A moment bootstrap for the Hubbard model on a branched chain with five sites per cell at n = 1

Spin-½ electrons move on an infinite one-dimensional lattice with sites A, B, C, D and E in each cell. Each cell's bonds, with the far end's cell offset in brackets, are of three types:
  α: A–D, D–A(1)
  β: A–E
  γ: B–E, C–E
Coordination numbers are 3 for A and E, 1 for B and C, and 2 for D.

  H = −Σ_bonds t T_ij + Σ_sites (U/2) q_i²,

with T_ij = Σ_σ (c†_iσ c_jσ + h.c.) and q_i = n_i − 1. Here t = 1 and U = 1. There is n = 1 electron per site, and e is the ground-state energy per site. Which families of operators raise the lower bound on e most?

Bounds on e are rounded outwards (lower ones down, upper ones up). Gaps and percentages come from the rounded bounds.

For any operators O_a, the matrix ⟨O_a† O_b⟩ is positive semidefinite. The expectation values (moments) of a ground state averaged over the symmetries of H, particle–hole included, obey this. So the least energy of all symmetric moments that do, and that have the given density, is a lower bound, which a sum of squares certifies. Sites are named by position, so B1 is site B of cell 1. The equations of motion
  [c↑(A1), H] = −[c↑(D0) + c↑(D1) + c↑(E1)] + (n↓(A1) − ½) c↑(A1),
  [c↑(B0), H] = (n↓(B0) − ½) c↑(B0) − c↑(E0),
  [c↑(D0), H] = −[c↑(A0) + c↑(A1)] + (n↓(D0) − ½) c↑(D0)
suggest which O to try.

Positive density matrices on single bonds, kept throughout, give e ≥ −1.76557. At that optimum the amplitudes g = ⟨c†_i↑ c_j↑⟩ around site A have Σg² = 3 × 0.496² ≈ 0.738, above Pauli's limit ⟨n↑⟩(1 − ⟨n↑⟩) = 0.500 × 0.500 ≈ 0.250. Operators are taken from windows: those of radius 0 to 4, counted in bonds, around the sites A0 D0 hold 2, 5, 10, 15 and 20 sites. Taking as O every c_i and c†_i in the largest window gives −1.10125. That optimum has Σg² = 2 × 0.300² + 0.201² ≈ 0.220. The site is empty, spin up, spin down or doubly occupied with probabilities 0.050, 0.450, 0.450 and 0.050, for which Cauchy–Schwarz allows 0.450(√0.050 + √0.050)² ≈ 0.090, so no state has these moments. Adding b_iσ = (2n_i,−σ − 1)c_iσ gives −0.98040. With windows of radius 0, 1, 2, 3 and 4 this bound is −1.76557, −1.28866, −0.99337, −0.98393 and −0.98040.

Upper bounds come from trial states. Uncorrelated sites, filled at random so as to minimize just the on-site terms, have energy 0. A Hartree–Fock state (local spins up to 0.29, a net spin of 0.10 per site) gives e ≤ −0.93042. Matrix-product states of bond dimension 16, 40 and 100 give e ≤ −0.91900, −0.93935 and −0.94402, the last with Sᶻ = 1/2 per cell. A gap is the distance from a lower bound to −0.94402, relative to the energy 0.94402 gained over the uncorrelated sites.

Each round now tries every remaining family and keeps the best. One-site operators fill the window of radius 3, and the others that of radius 2, which has 9 bonds. Here a pair i, j is a bond; l is two bonds from i; S is the spin. Adjoints and all spin components are included. The 4-site ρ is the density matrix of the sites A0 B0 D0 E0. A ground state also has ⟨[H, O]⟩ = 0, which is tried for number-conserving O of low degree whose equation needs no new moments. Trials above a size limit were skipped. Each entry is the rise of the rounded lower bound, in percent of the distance 0.03638 from −0.98040 to the upper bound, and 0 stands for anything under 0.05.
family | new moments at first | round 1 | round 2 | round 3 | round 4 | round 5 | round 6
{n_i, n_i², S_i, c†_i c_j} | 184 | 4.6 | 0 | 0.1 | 0.1 | 0.1 | not tried
{c_i c_i, c_i c_j} | 62 | 0 | 0 | 0 | 0 | 0 | 0.1
q_i c_j | 121 | 16.7 | 10.8 | 0.9 | 0.4 | 0.5 | not tried
S_i c_j | 142 | 51.5 | 15.9 | kept | kept | kept | kept
c†_i c_j c_j | 119 | 10.4 | 3.7 | 0.6 | 0.4 | 0.6 | kept
S_i S_j | 46 | 0 | 0 | 0 | 0 | 0 | 0
q_i q_j | 22 | 0 | 0 | 0 | 0 | 0 | 0
{c†_i b_j, b†_i b_j} | 265 | 2.0 | 0 | 0 | 0 | 0 | not tried
S_i b_j | 142 | 12.0 | 14.4 | 2.6 | kept | kept | kept
S_i c_l | 225 | 51.6 | kept | kept | kept | kept | kept
4-site ρ | 456 | 0.4 | 0.1 | 0.5 | 0.6 | kept | kept
⟨[H, O]⟩ = 0 | 0 | 8.8 | 0.1 | 0.2 | 0.3 | 0.4 | 0.6
Most of what S_i c_j offered in round 1 is also supplied by S_i c_l. Most of what S_i b_j offered in round 2 is also supplied by S_i c_j.

In the ladder each row adds to those above it. The last columns are some uncertified means at one optimum. Sums and limits use their unrounded values.
added | moments | largest matrix | seconds for this solve alone | lower bound | gap | T_ij on α | T_ij on β | T_ij on γ | S_i·S_j on α | S_i·S_j on β | Σg² | its Cauchy–Schwarz limit
bonds only | 22 | 4 | <0.1 | −1.76557 | 87% | 1.985 | 1.985 | 1.985 | −0.421 | −0.421 | 0.738 | 0.246
c_i | 37 | 20 | <0.1 | −1.10125 | 17% | 1.200 | 0.805 | 1.289 | −0.675 | −0.513 | 0.220 | 0.090
b_i | 84 | 40 | <0.1 | −0.98040 | 3.9% | 1.188 | 0.731 | 1.289 | −0.331 | −0.222 | 0.210 | 0.239
S_i c_l | 309 | 62 | 0.1 | −0.96164 | 1.9% | 1.193 | 0.728 | 1.278 | −0.320 | −0.231 | 0.211 | 0.241
S_i c_j | 545 | 80 | 0.3 | −0.95585 | 1.3% | 1.195 | 0.735 | 1.280 | −0.178 | −0.063 | 0.212 | 0.245
S_i b_j | 873 | 98 | 0.7 | −0.95492 | 1.2% | 1.197 | 0.735 | 1.280 | −0.179 | −0.063 | 0.213 | 0.246
4-site ρ | 1264 | 98 | 2 | −0.95471 | 1.1% | 1.197 | 0.735 | 1.281 | −0.179 | −0.061 | 0.213 | 0.246
c†_i c_j c_j | 1497 | 116 | 3 | −0.95448 | 1.1% | 1.197 | 0.734 | 1.281 | −0.178 | −0.061 | 0.213 | 0.246
⟨[H, O]⟩ = 0 | 1497 | 116 | 3 | −0.95425 | 1.1% | 1.197 | 0.728 | 1.282 | −0.180 | −0.062 | 0.212 | 0.246
A spin with three neighbours has Σ_j S_i·S_j ≥ −1.25. In the row 'S_i c_l', site A holds a spin with probability 0.594, which allows −0.743, yet the sum is −0.872. The later rows respect this to 0.01 at that site.

From the bound −0.95425 after round 6, leaving out c_i costs 0.08119; b_i costs 0.02302; S_i c_l costs 0.00286; S_i c_j costs 0.00144; S_i b_j costs 0.00052; 4-site ρ costs 0.00033; c†_i c_j c_j costs 0.00031; ⟨[H, O]⟩ = 0 costs 0.00023.

The gap 0.01023 of the best bound splits among the terms of H by the difference of their uncertified means:
term | coefficient per site | mean in the bound | in the best trial state | part of the gap
q_i² on A | 0.1 | 0.43300 | 0.44250 | 0.0010
q_i² on B and C | 0.2 | 0.27971 | 0.28373 | 0.0008
q_i² on D | 0.1 | 0.40046 | 0.42361 | 0.0023
q_i² on E | 0.1 | 0.43700 | 0.43903 | 0.0002
T_ij on α bonds | −0.4 | 1.19656 | 1.18204 | 0.0058
T_ij on β bonds | −0.2 | 0.72830 | 0.73331 | −0.0010
T_ij on γ bonds | −0.4 | 1.28238 | 1.27953 | 0.0011

Result: −0.95425 ≤ e ≤ −0.94402, a gap of 1.1%. The best mean-field energy found, −0.93042, is too high by 0.01360 to 0.02383.